Diamagnetism and the Landau bound combined

(a) A particle in the plane has H = Π² + V, where Π = p − A and ħ = 2m = 1. The field curl A is B = 8r² − 1, and V = r²/2. Enclose its lowest energy E₀ over all angular momenta.
(b) As in (a), with V = 2r².

Bounds are rounded outwards (lower ones down, upper ones up). Gaps and percentages come from the rounded numbers as printed.

(a) As [Π₁, Π₂] = iB, Π² − B is a square. By the diamagnetic inequality also Π² ≥ div W − W² for any radial field W, with div W = W′ + W/r. Mixing them in shares θ and 1 − θ gives H ≥ U = V + θB + (1 − θ)(div W − W²).

θ = 1 has U = 17r²/2 − 1, and so E₀ ≥ −1.

θ = 0 with W = 2r/3 has
  U = r²/2 + (4/3 − 4r²/9) = r²/18 + 4/3
  U − 4/3 = r²/18 ≥ 0
so E₀ ≥ 4/3 > 1.333.

θ = 1/3 with W = 13r/6 has
  U = r²/2 + (1/3)(8r² − 1) + (2/3)(13/3 − 169r²/36) = r²/27 + 23/9
  U − 23/9 = r²/27 ≥ 0
so E₀ ≥ 23/9 > 2.555.

Upper bound. Take A azimuthal, of size 2r³ − r/2. Radial states see the potential 4r⁶ − 2r⁴ + 3r²/4. Take ψ = (1 + 3r²/2)φ with φ = e^(−2r²), so that ψ′/φ = −6r³ − r. Averaging over the normalized φ², ⟨rⁿ⁺²⟩/⟨rⁿ⟩ = (n + 2)/8, so ⟨r²⟩ = 1/4, ⟨r⁴⟩ = 1/8, ⟨r⁶⟩ = 3/32, ⟨r⁸⟩ = 3/32 and ⟨r¹⁰⟩ = 15/128. Then
  norm = ⟨9r⁴/4 + 3r² + 1⟩ = 9/32 + 3/4 + 1 = 65/32
  kinetic = ⟨36r⁶ + 12r⁴ + r²⟩ = 27/8 + 3/2 + 1/4 = 41/8
  potential = ⟨9r¹⁰ + 15r⁸/2 − 5r⁶/16 + r⁴/4 + 3r²/4⟩ = 135/128 + 45/64 − 15/512 + 1/32 + 3/16 = 997/512
and E₀ ≤ (41/8 + 997/512)/(65/32) = 3621/1040 < 3.482.

So 2.555 ≤ E₀ ≤ 3.482, a gap of 29% of ⟨Π²⟩ (3.23). Numerically (uncertified) E₀ ≈ 3.4393. On the same scale the lower bounds −1.000, 1.333 and 2.555 miss it by 137%, 65% and 27%, and the upper by 1.3%.

(b) θ = 1 has U = 10r² − 1, and so E₀ ≥ −1.

θ = 0 with W = 7r/5 has
  U = 2r² + (14/5 − 49r²/25) = r²/25 + 14/5
  U − 14/5 = r²/25 ≥ 0
so E₀ ≥ 14/5 = 2.8.

θ = 1/4 with W = 23r/10 has
  U = 2r² + (1/4)(8r² − 1) + (3/4)(23/5 − 529r²/100) = 13r²/400 + 16/5
  U − 16/5 = 13r²/400 ≥ 0
so E₀ ≥ 16/5 = 3.2.

Upper bound. Take A azimuthal, of size 2r³ − r/2. Radial states see the potential 4r⁶ − 2r⁴ + 9r²/4. Take ψ = (1 + r²)φ with φ = e^(−2r²), so that ψ′/φ = −4r³ − 2r. Averaging over the normalized φ², ⟨rⁿ⁺²⟩/⟨rⁿ⟩ = (n + 2)/8, so ⟨r²⟩ = 1/4, ⟨r⁴⟩ = 1/8, ⟨r⁶⟩ = 3/32, ⟨r⁸⟩ = 3/32 and ⟨r¹⁰⟩ = 15/128. Then
  norm = ⟨r⁴ + 2r² + 1⟩ = 1/8 + 1/2 + 1 = 13/8
  kinetic = ⟨16r⁶ + 16r⁴ + 4r²⟩ = 3/2 + 2 + 1 = 9/2
  potential = ⟨4r¹⁰ + 6r⁸ + 9r⁶/4 + 5r⁴/2 + 9r²/4⟩ = 15/32 + 9/16 + 27/128 + 5/16 + 9/16 = 271/128
and E₀ ≤ (9/2 + 271/128)/(13/8) = 847/208 < 4.073.

So 3.200 ≤ E₀ ≤ 4.073, a gap of 27% of ⟨Π²⟩ (3.27). Numerically (uncertified) E₀ ≈ 4.0305. On the same scale the lower bounds −1.000, 2.800 and 3.200 miss it by 154%, 38% and 25%, and the upper by 1.3%.